Both sides of a second-order energy for a sech-type well in two-dimensional hyperbolic space

(a) A particle in two-dimensional hyperbolic space of curvature −1 has H = −∇² + V with V = −6 sech²r (ħ²/2m = 1), where r is the distance from a fixed point. E₀ is its lowest energy. The ground state has no node, so work among radial states. Here ∇²ψ = ψ″ + ψ′ coth r, with weight sinh r. Put y = sech²r ∈ (0, 1], so that y′ = −2y tanh r, tanh²r = 1 − y and V = −6y. Adding εO to V, with O = y² and small ε > 0, changes E₀ by ε⟨O⟩ − ε²χ to second order. Enclose χ.
(b) As in (a), with V = −12 sech²r (which becomes −12y).
(c) As in (a), with V = −20 sech²r (which becomes −20y).

Bounds are rounded outwards (lower ones down, upper ones up). Percentages come from the rounded numbers as printed.

(a) This is the Pöschl–Teller problem, with the state φ = sech²r and a gap Δ = 9/4 above it in its sector. Averaging over the normalized φ², ⟨yⁿ⁺¹⟩/⟨yⁿ⟩ = (2n + 3)/(2n + 5), so ⟨y²⟩ = 3/7 and ⟨y⁴⟩ = 3/11. Then Q = O − ⟨O⟩ = y² − 3/7 has the variance ⟨9/49 − 6y²/7 + y⁴⟩ = 9/49 − 18/49 + 3/11 = 48/539, and χ = (Qφ, (H − E₀)⁻¹Qφ) ≤ ⟨Q²⟩/Δ = 64/1617 < 0.0396.

For any g let J = 2⟨gQ⟩ − ⟨g′²⟩, with g′ = dg/dr, and Rφ = Qφ − (H − E₀)gφ. Then ⟨R⟩ = 0 and χ − J = (Rφ, (H − E₀)⁻¹Rφ), so J ≤ χ ≤ J + ⟨R²⟩/Δ.

Take g = y/4, so that R = −3/7 + 5y/2 − 5y²/2. With ⟨y⟩ = 3/5 and ⟨y³⟩ = 1/3 as well,
  ⟨gQ⟩ = ⟨−3y/28 + y³/4⟩ = −9/140 + 1/12 = 2/105
  ⟨g′²⟩ = ⟨y²/4 − y³/4⟩ = 3/28 − 1/12 = 1/42
  ⟨R²⟩ = ⟨9/49 − 15y/7 + 235y²/28 − 25y³/2 + 25y⁴/4⟩ = 9/49 − 9/7 + 705/196 − 25/6 + 75/44 = 53/1617
so χ ≥ 4/105 − 1/42 = 1/70 > 0.0142 and χ ≤ 1/70 + 212/14553 = 4199/145530 < 0.0289.

Take g = 3y/8 − y²/8, so that R = −3/7 + 15y/4 − 31y²/4 + 9y³/2. With ⟨y⁵⟩ = 3/13 and ⟨y⁶⟩ = 1/5 as well,
  ⟨gQ⟩ = ⟨−9y/56 + 3y²/56 + 3y³/8 − y⁴/8⟩ = −27/280 + 9/392 + 1/8 − 3/88 = 47/2695
  ⟨g′²⟩ = ⟨9y²/16 − 21y³/16 + y⁴ − y⁵/4⟩ = 27/112 − 7/16 + 3/11 − 3/52 = 149/8008
  ⟨R²⟩ = ⟨9/49 − 45y/14 + 2319y²/112 − 3471y³/56 + 1501y⁴/16 − 279y⁵/4 + 81y⁶/4⟩ = 9/49 − 27/14 + 6957/784 − 1157/56 + 4503/176 − 837/52 + 81/20 = 1007/140140
so χ ≥ 94/2695 − 149/8008 = 4561/280280 > 0.0162 and χ ≤ 4561/280280 + 1007/315315 = 1403/72072 < 0.0195.

So 0.0162 ≤ χ ≤ 0.0195, a gap of 19% of χ itself. Numerically (uncertified) χ ≈ 0.01710. On the same scale the lower bounds 0.0142 and 0.0162 miss it by 17% and 5.3%, and the upper bounds 0.0396, 0.0289 and 0.0195 by 132%, 69% and 14%.

(b) This is the Pöschl–Teller problem, with the state φ = sech³r and a gap Δ = 6 above it in its sector. Averaging over the normalized φ², ⟨yⁿ⁺¹⟩/⟨yⁿ⟩ = (2n + 5)/(2n + 7), so ⟨y²⟩ = 5/9 and ⟨y⁴⟩ = 5/13. Then Q = O − ⟨O⟩ = y² − 5/9 has the variance ⟨25/81 − 10y²/9 + y⁴⟩ = 25/81 − 50/81 + 5/13 = 80/1053, and χ = (Qφ, (H − E₀)⁻¹Qφ) ≤ ⟨Q²⟩/Δ = 40/3159 < 0.01267.

Take g = y/6, so that R = −5/9 + 7y/3 − 2y². With ⟨y⟩ = 5/7 and ⟨y³⟩ = 5/11 as well,
  ⟨gQ⟩ = ⟨−5y/54 + y³/6⟩ = −25/378 + 5/66 = 20/2079
  ⟨g′²⟩ = ⟨y²/9 − y³/9⟩ = 5/81 − 5/99 = 10/891
  ⟨R²⟩ = ⟨25/81 − 70y/27 + 23y²/3 − 28y³/3 + 4y⁴⟩ = 25/81 − 50/27 + 115/27 − 140/33 + 20/13 = 140/11583
so χ ≥ 40/2079 − 10/891 = 50/6237 > 0.00801 and χ ≤ 50/6237 + 70/34749 = 2440/243243 < 0.01004.

So 0.00801 ≤ χ ≤ 0.01004, a gap of 23% of χ itself. Numerically (uncertified) χ ≈ 0.008694. On the same scale the lower bound misses it by 7.9%, and the upper bounds 0.01267 and 0.01004 by 46% and 15%.

(c) This is the Pöschl–Teller problem, with the state φ = sech⁴r and a gap Δ = 10 above it in its sector. Averaging over the normalized φ², ⟨yⁿ⁺¹⟩/⟨yⁿ⟩ = (2n + 7)/(2n + 9), so ⟨y²⟩ = 7/11 and ⟨y⁴⟩ = 7/15. Then Q = O − ⟨O⟩ = y² − 7/11 has the variance ⟨49/121 − 14y²/11 + y⁴⟩ = 49/121 − 98/121 + 7/15 = 112/1815, and χ = (Qφ, (H − E₀)⁻¹Qφ) ≤ ⟨Q²⟩/Δ = 56/9075 < 0.00618.

Take g = y/8, so that R = −7/11 + 9y/4 − 7y²/4. With ⟨y⟩ = 7/9 and ⟨y³⟩ = 7/13 as well,
  ⟨gQ⟩ = ⟨−7y/88 + y³/8⟩ = −49/792 + 7/104 = 7/1287
  ⟨g′²⟩ = ⟨y²/16 − y³/16⟩ = 7/176 − 7/208 = 7/1144
  ⟨R²⟩ = ⟨49/121 − 63y/22 + 1283y²/176 − 63y³/8 + 49y⁴/16⟩ = 49/121 − 49/22 + 8981/1936 − 441/104 + 343/240 = 511/94380
so χ ≥ 14/1287 − 7/1144 = 49/10296 > 0.00475 and χ ≤ 49/10296 + 511/943800 = 1876/353925 < 0.00531.

So 0.00475 ≤ χ ≤ 0.00531, a gap of 11% of χ itself. Numerically (uncertified) χ ≈ 0.004983. On the same scale the lower bound misses it by 4.7%, and the upper bounds 0.00618 and 0.00531 by 24% and 6.6%.